Temple and Schur bounds for Ni₂Cu₂Cr as a strip of 3 edge-sharing triangles

Sites 1, 5 are Ni²⁺ (s = 1); sites 2, 4 are Cu²⁺ (s = 1/2); site 3 is Cr³⁺ (s = 3/2). H = Σ J Sᵢ·Sⱼ over 7 bonds (model values, cm⁻¹):
J = 70 on 1–2
J = 60 on 4–5
J = 20 on 2–4
J = 14 on 3–5
J = 12 on 1–3
J = −10 on 2–3, 3–4
Bound E(S), the lowest energy of total spin S, and find the ground state's spin.

Bounds are rounded outwards (lower ones down, upper ones up), and the squared elements w and the terms of Schur's sum are rounded up. Errors and differences come from the printed numbers.

With S(…) summing spins, H is H₀ = 70 S₁·S₂ + 60 S₄·S₅ + 12 S(1,2,4,5)·S₃ plus V = −22 S₂·S₃ + 20 S₂·S₄ − 22 S₃·S₄ + 2 S₃·S₅. If S(1,2), S(4,5) and S(1,2,4,5) have spins a, b and c, H₀ has Kambe's levels ε = 35 a(a+1) + 30 b(b+1) − 6 c(c+1) + 6 S(S+1) − 201.25. Piece by piece,
  −22 S₂·S₃ ≥ −22×(1/2)×(3/2) = −16.5
  20 S₂·S₄ ≥ −20×(1/2)×(1/2 + 1) = −15
  −22 S₃·S₄ ≥ −22×(3/2)×(1/2) = −16.5
  2 S₃·S₅ ≥ −2×1×(3/2 + 1) = −5
So V ≥ −16.5 − 15 − 16.5 − 5 = −53.

By Weyl, a sector's nth level is at least its nth ε − 53; ρ is this bound for n = 2. Its first Kambe state has ⟨H⟩ = η ≥ E, where each bond of V adds J × projection factors × the dot product of the groups it joins. V's squared elements w to other states follow from 6j symbols, and only nonzero ones are listed. Temple gives E ≥ η − Σw/(ρ − η) if η < ρ. The Schur complement gives E ≥ L if L < ρ and Σ w/(ε − 53 − L) ≤ η − L.

S = 1/2, 7 multiplets: (a, b, c) = (1/2, 1/2, 1) at ε = −160, (1/2, 3/2, 2) at −94, (3/2, 1/2, 2) at −79, (1/2, 3/2, 1) at −70, …
  η = −160 − 22×(−1/6)×(−5/2) + 20×(−1/3)×(−1/3)×(1/4) − 22×(−1/6)×(−5/2) + 2×(2/3)×(−5/2) = −1630/9, between −181.112 and −181.111, and ρ = −147.
  To (1/2, 3/2, 2) at −94: w = (−22 − 2)²×5/24 = 120
  To (3/2, 1/2, 2) at −79: w = 22²×5/24 < 100.9
  To (1/2, 3/2, 1) at −70: w = (4×20 − 15×22 − 15×2)²×1/648 < 121
  To (3/2, 1/2, 1) at −55: w = (−15×22 + 4×20)²×1/648 < 96.46
  To (3/2, 3/2, 1) at 35: w = 20²×10/81 < 49.39
  Temple: E ≥ −181.112 − 487.75/34.111 ≥ −195.42.
  Schur: L = −189.05 works, as 120/42.05 + 100.9/57.05 + 121/66.05 + 96.46/81.05 + 49.39/171.05 ≤ 2.854 + 1.769 + 1.832 + 1.191 + 0.289 = 7.935 ≤ 7.938.

S = 3/2, 10 multiplets: (a, b, c) = (1/2, 1/2, 1) at ε = −142, (1/2, 1/2, 0) at −130, (1/2, 3/2, 2) at −76, (3/2, 1/2, 2) at −61, …
  η = −142 − 22×(−1/6)×(−1) + 20×(−1/3)×(−1/3)×(1/4) − 22×(−1/6)×(−1) + 2×(2/3)×(−1) = −1351/9, between −150.112 and −150.111, and ρ = −183.
  To (1/2, 1/2, 0) at −130: w = (−22 + 22 + 4×2)²×5/48 < 6.667
  To (1/2, 3/2, 2) at −76: w = (−22 − 2)²×2/3 = 384
  To (3/2, 1/2, 2) at −61: w = 22²×2/3 < 322.7
  To (1/2, 3/2, 1) at −52: w = (2×20 − 3×22 − 3×2)²×1/162 < 6.321
  To (3/2, 1/2, 1) at −37: w = (−3×22 + 2×20)²×1/162 < 4.173
  To (3/2, 3/2, 1) at 53: w = 20²×10/81 < 49.39
  Temple fails, as η ≥ ρ.
  Schur: L = −183.32 works, as 6.667/0.32 + 384/54.32 + 322.7/69.32 + 6.321/78.32 + 4.173/93.32 + 49.39/183.32 ≤ 20.835 + 7.07 + 4.656 + 0.081 + 0.045 + 0.27 = 32.957 ≤ 33.208.

S = 5/2, 8 multiplets: (a, b, c) = (1/2, 1/2, 1) at ε = −112, (1/2, 3/2, 2) at −46, (3/2, 1/2, 2) at −31, (1/2, 3/2, 1) at −22, …
  η = −112 − 22×(−1/6)×(3/2) + 20×(−1/3)×(−1/3)×(1/4) − 22×(−1/6)×(3/2) + 2×(2/3)×(3/2) = −886/9, between −98.4445 and −98.4444, and ρ = −99.
  To (1/2, 3/2, 2) at −46: w = (−22 − 2)²×7/8 = 504
  To (3/2, 1/2, 2) at −31: w = 22²×7/8 = 423.5
  To (1/2, 3/2, 1) at −22: w = (4×20 + 9×22 + 9×2)²×1/648 < 135.21
  To (3/2, 1/2, 1) at −7: w = (−9×22 − 4×20)²×1/648 < 119.27
  To (3/2, 3/2, 1) at 83: w = 20²×10/81 < 49.383
  Temple fails, as η ≥ ρ.
  Schur: L = −129.11 works, as 504/30.11 + 423.5/45.11 + 135.21/54.11 + 119.27/69.11 + 49.383/159.11 ≤ 16.7387 + 9.3882 + 2.4988 + 1.7258 + 0.3104 = 30.6619 ≤ 30.6655.

Diagonalization certifies −184.744 ≤ E(1/2) ≤ −184.743. Errors from that upper end, relative to η − E ≈ −181.111 + 184.743 = 3.632, with Schur and Ritz keeping the lowest Kambe states exactly:
  Weyl: ≥ −213 (778%)
  Temple: ≥ −195.42 (294%)
  1 state: ≥ −189.05 (119%), ≤ −181.111 (100%)
  2 states: ≥ −187.48 (75%), ≤ −182.32 (67%)
  3 states: ≥ −186.80 (57%), ≤ −183.06 (46%)
  5 states: ≥ −184.755 (0.33%), ≤ −184.716 (0.74%)
  6 states: ≥ −184.754 (0.30%), ≤ −184.717 (0.72%)
Second-order perturbation theory, −181.111 − 120/66 − 100.9/81 − 121/90 − 96.46/105 − 49.39/195 ≈ −186.69, is too low by 54% of η − E.

For other spins Weyl gives E(7/2) ≥ −57 from (1/2, 3/2, 2), E(9/2) ≥ 66 from (3/2, 3/2, 3). So S = 1/2 is lowest, by between −183.32 + 184.743 = 1.423 and −150.111 + 184.744 = 34.633 cm⁻¹.